The vertical singlet–triplet gap of SiC, by partitioning

SiC has a bond of 1.71 Å, with z pointing from Si to C. Ĥ is the Coulomb Hamiltonian of 8 electrons (12 more are frozen) in 8 orbitals: 5σ² 6σ² 2π³ 7σ¹ of Hartree–Fock (ROHF) in cc-pVTZ, and the 3 virtual combinations closest to the STO-3G space. Its rounded integrals define a finite-basis problem, not the continuum one. Energies are in mEh, with totals counted from E(ROHF) = −326.623 Eh. The spin-averaged Fock levels are 5σ −831 (64% on C), 6σ −461 (87% on Si), 2π −332/−171, 7σ −199 (88% on C), 3π 202/204 and 8σ 580 (65% on Si). Percentages are uncertified weights of orbitals on atoms and, below, of vectors in excitations i → a of the ROHF determinant (only the largest are listed). The active orbitals are then relaxed to minimize the mean energy of the two states below (CASSCF), and keep their names.

Bound G = E(triplet) − E(singlet) between the lowest states of each spin in these orbitals (labels in C₂v), from growing sets of perturbatively selected configurations. Bounds are rounded outwards. Widths are taken from the printed bounds; other table entries, intermediate steps and diagnostics use unrounded values.

As an exception, the bounds on G come from the printed bounds on the two energies. The Ritz bound U is rounded up.

Each set starts from the heaviest configuration in its spin's lowest state, as found by an untimed diagonalization. The kept configurations give a Ritz bound U, with residual r. Replacing Ĥ's block among the others by anything smaller gives a lower bound, as a small Schur complement. Two choices are a flat floor q, and a scaled diagonal U + κ(D − U), with D each configuration's mean energy. The best q and κ are found from that whole block, and proved by Cholesky factorizations. For small r, the scaled bound is usually about U − e₂/κ, where e₂ = Σr²/(D − U) is the second-order correction.

The singlet (492 ¹A₁ states) starts from 7σ → 2π. Left outside is a state that is 84% 2π → 7σ, too low for a useful κ. With a residual norm of 362.98 and q = −13, the flat bound is 60.24 − √(73.24² + 362.98²) ≈ −310.1.
kept | ms | U | ‖r‖ | q | flat bound | e₂ | κ | scaled bound | state that limits κ
1 | 35 | 133.5 | 363 | −13 | −310.1 | – | – | – | 84% 2π → 7σ
5 | 24 | 63.0 | 282 | 19 | −279.1 | – | – | – | 45% 6σ → 2π
15 | 48 | 6.6 | 250 | 219 | −216.6 | 63.6 | 0.25 | −210.9 | 32% 6σ² → 2π 7σ
46 | 50 | −43.5 | 180 | 253 | −184.3 | 23.1 | 0.30 | −165.5 | 37% 6σ² → 2π 7σ
105 | 60 | −60.2 | 124 | 368 | −137.0 | 9.82 | 0.52 | −83.1 | 34% 5σ 6σ → 7σ 3π
221 | 93 | −68.9 | 61.2 | 494 | −77.3 | 1.86 | 0.66 | −72.1 | 37% 6σ 2π → 7σ 8σ
With 105 kept, the scaled bound is 12 under the uncertified −70.936, and the flat one 66. Plain U − e₂ is no bound: with 15 kept it gives −57.0, above that −70.936.

The triplet (592 ³B₂ states) starts from ROHF's occupations. Its largest second-order terms are 54.0 (2π² → 3π²), 15.7 (5σ 2π → 3π 8σ) and 10.6 (6σ 2π → 7σ 3π). With a residual norm of 299.72 and q = 36, the flat bound is 22.51 − √(13.49² + 299.72²) ≈ −277.6.
kept | ms | U | ‖r‖ | q | flat bound | e₂ | κ | scaled bound | state that limits κ
1 | 85 | 9.1 | 300 | 36 | −277.6 | 129 | 0.07 | −262.6 | 43% 6σ → 7σ
5 | 77 | −29.5 | 229 | 37 | −234.0 | 58.5 | 0.15 | −199.4 | 45% 6σ → 7σ
19 | 76 | −49.4 | 196 | 67 | −209.5 | 37.1 | 0.24 | −162.2 | 56% 6σ → 7σ
50 | 75 | −70.2 | 140 | 135 | −259.5 | 16.4 | 0.44 | −183.1 | 56% 6σ → 7σ
123 | 91 | −84.3 | 84.7 | 288 | −108.6 | 4.37 | 0.58 | −92.8 | 50% 6σ 2π → 7σ 3π
268 | 150 | −87.6 | 48.7 | 296 | −96.4 | 1.32 | 0.60 | −90.1 | 50% 6σ 2π → 7σ 3π
With 123 kept, the scaled bound is 3.8 under the uncertified −89.027, and the flat one 20. Plain U − e₂ is no bound: with 5 kept it gives −88.0, above that −89.027. Ignoring the signs outside the kept 123, as Gershgorin's discs do, would cut κ from 0.58 to −0.30.

Factorizations show that no other symmetry of either spin in this space falls below its bound. Row by row, with the better lower bound, G lies in [−396.1, 319.2], [−262.4, 249.6], [−168.8, 161.5], [−139.6, 95.3], [−32.6, −1.2] and [−21.2, −15.5]. The last is [−0.58, −0.42] eV, with a width of 32% of the uncertified |G| = 18.09 mEh. In this space the triplet is lower, as row 5 is the first to show.

Varying Si–C, with new orbitals and about 45% kept:
Si–C | singlet | energy | triplet | energy | G
1.50 Å | ¹A₁, 46% 7σ → 2π | [−47.9, −45.5] | ³B₂, 88% ROHF's occupations | [−43.5, −41.9] | [2.0, 6.0]
1.71 Å | ¹A₁, 47% 7σ → 2π | [−72.1, −68.9] | ³B₂, 85% ROHF's occupations | [−90.1, −87.6] | [−21.2, −15.5]
2.00 Å | ¹A₁, 72% 2π → 7σ | [−42.7, −38.4] | ³B₂, 77% ROHF's occupations | [−69.3, −65.7] | [−30.9, −23.0]
2.30 Å | ¹A₁, 60% 2π → 7σ | [−55.8, −8.9] | ³B₂, 58% ROHF's occupations | [−26.7, −21.0] | [−17.8, 34.8]
2.70 Å | ¹A₂, 27% 2π → 7σ | [25.9, 29.3] | ³A₂, 26% 2π → 7σ | [19.0, 22.1] | [−10.3, −3.8]

So G is lower at 2.00 Å than at any other value shown, and it has opposite signs at 1.50 Å and 1.71 Å.